A renormalized lower bound for a spin-½ chain with XYY, YYZ and XZ terms

Each site n ∈ ℤ has a spin ½, with Pauli matrices Xₙ, Yₙ, Zₙ, and

H = Σₙ [−XₙYₙ₊₁Yₙ₊₂ − 0.5 YₙYₙ₊₁Zₙ₊₂ − 0.25 XₙZₙ₊₁].

Bound the ground-state energy per site, e, by consistent marginals that a matrix-product tensor compresses.

Bounds are rounded outwards (lower ones down, upper ones up). Gaps come from the printed numbers.

Take the matrix-product state with A(↑) = [[5, 1], [−1, −1]] and A(↓) = [[2, −3], [3, 2]]. On the entries 11, 12, 22 of a symmetric M, its transfer map M → ΣAMAᵀ is [[29, −2, 10], [1, −11, −7], [10, 14, 5]], with leading eigenvalue 32.53. Contracting with the left and right fixed points [[0.743, 0.024], [0.024, 0.257]] and [[0.743, −0.024], [−0.024, 0.257]] (shown rounded) gives ⟨XₙYₙ₊₁Yₙ₊₂⟩ = 0.4203, ⟨YₙYₙ₊₁Zₙ₊₂⟩ = 0.1652 and ⟨XₙZₙ₊₁⟩ = 0.5526, so e ≤ −0.641. Bond dimension χ = 48 gives e ≤ −0.769. The best product state found has −0.468, which puts the correlation energy at about 0.301. Gaps to −0.769, in brackets below, are fractions of that.

Minimizing the energy over density matrices of a window whose left and right marginals agree gives e ≥ −1.521 on 3 sites (250%), −1.079 on 4 (103%), −0.859 on 5 (30%), −0.856 on 6 (29%) and −0.815 on 7 (15%), the last in 2 s.

Beyond six sites, keep only ω = (1⊗W⊗1)ρ(1⊗W⊗1)ᵀ, of side 4χ², where W sends the inner spins to the product of their matrices: ↑↑ → [[24, 4], [−4, 0]], ↑↓ → [[13, −13], [−5, 1]], ↓↑ → [[13, 5], [13, 1]], ↓↓ → [[−5, −12], [12, −5]], and so on. If R and L multiply in one more spin's matrix on the right and on the left, the next length's ω′ ⪰ 0 has tr_right ω′ = (1⊗R)ω(1⊗R)ᵀ and tr_left ω′ = (L⊗1)ω(L⊗1)ᵀ. The true state meets all these conditions whatever the tensor, so each entry below is a lower bound on e. A column ends when it stalls, closes the gap or grows costly.

sites | side of ρ | the tensor above | a χ = 3 tensor with energy −0.708 | a χ = 4 tensor with energy −0.732
8 | 256 | −0.853 (28%), 0.2 s | −0.838 (23%), 0.6 s | −0.816 (16%), 3 s
12 | 4096 | −0.853 (28%), 0.3 s | −0.836 (22%), 1 s | −0.814 (15%), 11 s
16 | 65536 | not run | not run | −0.814 (15%), 24 s

With χ = 2, 3 or 4, compression by these tensors does little better than seven full sites. A random χ = 2 tensor gives −0.854 (28%) on 12 sites. Altogether −0.814 ≤ e ≤ −0.769. The lower bound comes from the table's entry for 16 sites and χ = 4, and the upper from the state with χ = 48, by separate certificates that are not printed.

uncertified mean | optimum on 16 sites, χ = 4 | a trial state of large χ
XₙYₙ₊₁Yₙ₊₂ | 0.5212 | 0.4765
YₙYₙ₊₁Zₙ₊₂ | 0.4943 | 0.4398
XₙZₙ₊₁ | 0.1821 | 0.2903